Certifying the spin gap of a ring of 11 sites with bonds to first and second neighbours in the Hubbard model

The 11 sites have one orbital each, and the 22 bonds are 1–2–…–11, 1–3, 1–10, 1–11, 2–4, 2–11, 3–5, 4–6, 5–7, 6–8, 7–9, 8–10 and 9–11. The Hamiltonian is H = −t Σ hᵢⱼ + U Σ nᵢ↑nᵢ↓, where hᵢⱼ = Σσ (c†ᵢσ cⱼσ + h.c.) hops along a bond. Here t = 1 and U = 6, so energies are in units of t.

For 10 electrons in this finite lattice model, E(S) is the lowest energy with total spin S. Which spin lies lowest, and by how much?

Bounds are rounded outwards (lower ones down, upper ones up). Gaps and ratios come from the rounded numbers.

The one-electron levels are −4, −2.51334 (twice), 0.23648 (twice), 0.47889 (twice), 1.59435 (twice) and 2.20362 (twice), so 10 free electrons close a shell below a gap of 0.24241. The table has the first four of the six possible spins.

S | multiplets | free electrons | E(S) ≤ (Lanczos vector)
0 | 60,984 | −17.11 | −9.027
1 | 98,010 | −16.87 | −8.724
2 | 45,375 | −16.62 | −8.521
3 | 8,470 | −12.51 | −6.789

The trial states suggest Δ = E(1) − E(0) ≈ 0.303, but a positive lower bound on Δ needs a lower bound on E(1) above −9.027. We minimize ⟨H⟩ over moments for which ⟨A†B⟩ is a positive semidefinite matrix, and verify the dual solution in interval arithmetic. The sector enters as ⟨A†Z⟩ = 0 for Z = Σnᵢ − 10 and the total Sᶻ − S and S⁺, which annihilate a multiplet's top state. Moments are averaged over the 22 permutations of the sites that preserve H. Rung 0 draws A and B from 1, cᵢσ, nᵢ, nᵢ↑nᵢ↓, cᵢ↑cᵢ↓ and the spins Sᵢ, and each later rung adds a family, all together with adjoints, spin-rotated images and i ↔ j.

rung | added | moments | seconds | E(0) ≥ | E(1) ≥ | Δ ≥ | Δ ≤
0 | – | 32 and 53 | 0.1 | −17.108 | −16.866 | −7.839 | 8.384
1 | nᵢ↓cᵢ↑ on the 11 sites | 42 and 73 | 0.1 | −11.521 | −11.200 | −2.173 | 2.797
2 | Sᶻᵢcⱼ↑ + S⁻ᵢcⱼ↓ on the 22 bonds | 125 and 247 | 0.6 | −10.064 | −9.939 | −0.912 | 1.340
3 | Sᶻᵢcₖ↑ + S⁻ᵢcₖ↓ on the 22 pairs i, k two bonds apart | 273 and 575 | 2.3 | −9.725 | −9.630 | −0.603 | 1.001
4 | c†ᵢσ cⱼσ′ and cᵢσ cⱼσ′ on the 22 bonds | 368 and 808 | 3.9 | −9.724 | −9.629 | −0.602 | 1.000
5 | three-site density matrices, ρ ⪰ 0 on the 44 connected triples | 473 and 1049 | 6.4 | −9.724 | −9.619 | −0.592 | 1.000
6 | nᵢcⱼ↑ on the 22 bonds | 638 and 1396 | 17 | −9.670 | −9.564 | −0.537 | 0.946
7 | Sᶻᵢ(nⱼ↓ − ½)cⱼ↑ + S⁻ᵢ(nⱼ↑ − ½)cⱼ↓ on the 22 bonds | 876 and 1877 | 34 | −9.525 | −9.425 | −0.398 | 0.801

No rung proves Δ > 0: the last leaves 0.701 between the bounds on E(1), which is 2.3 times the expected gap. The differences of each rung's two lower bounds, 0.321, 0.125, 0.095, 0.095, 0.105, 0.106 and 0.100 from rung 1 on, are only estimates. At rung 7, a rotation-invariant mixture with only ⟨S²⟩ ≥ 2 has 876 moments and gives E(1) ≥ −9.512, a loss of 0.087. Keeping Sᶻ = 1 but dropping the condition on S⁺ gives −9.425, with no loss at these digits.

Some uncertified moments at rung 7, beside the symmetry-averaged trial states', are:

moment | S = 0, optimum | S = 0, trial | S = 1, optimum | S = 1, trial
⟨Sᶻ₁⟩ | 0.000 | 0.000 | 0.091 | 0.091
⟨h₁₂⟩ | 0.524 | 0.399 | 0.556 | 0.552
⟨h₁₃⟩ | 0.717 | 0.803 | 0.681 | 0.640
electrons per orbital at 0.23648 | 1.206 | 1.409 | 1.133 | 1.093
electrons per orbital at 0.47889 | 0.778 | 0.542 | 0.851 | 0.847
electrons per orbital at 1.59435 | 0.163 | 0.169 | 0.178 | 0.195
electrons per orbital at 2.20362 | 0.168 | 0.239 | 0.155 | 0.217

For other values of U the first rungs give these lower bounds on Δ.

U | E(0) ≤ | E(1) ≤ | difference | rung 1 | rung 2 | rung 3 | rung 4 | rung 5 | rung 6 | rung 7
−8 | −46.031 | −41.363 | 4.668 | 1.724 | 1.982 | 2.251 | 2.370 | 2.656 | 2.974 | 3.051
−2 | −22.644 | −21.833 | 0.811 | −0.331 | −0.173 | 0.033 | 0.054 | 0.114 | 0.239 | 0.260
1 | −15.041 | −14.864 | 0.177 | −0.403 | −0.119 | −0.039 | −0.038 | −0.038 | −0.025 | −0.016
2 | −13.330 | −13.179 | 0.151 | −0.979 | −0.378 | −0.241 | −0.241 | −0.240 | −0.220 | −0.195
4 | −10.752 | −10.536 | 0.216 | −1.758 | −0.721 | −0.478 | −0.477 | −0.475 | −0.442 | −0.362
8 | −7.869 | −7.532 | 0.337 | −2.359 | −1.010 | −0.677 | −0.659 | −0.629 | −0.566 | −0.388
16 | −5.713 | −5.455 | 0.258 | −2.320 | −1.052 | −0.751 | −0.632 | −0.574 | −0.523 | −0.312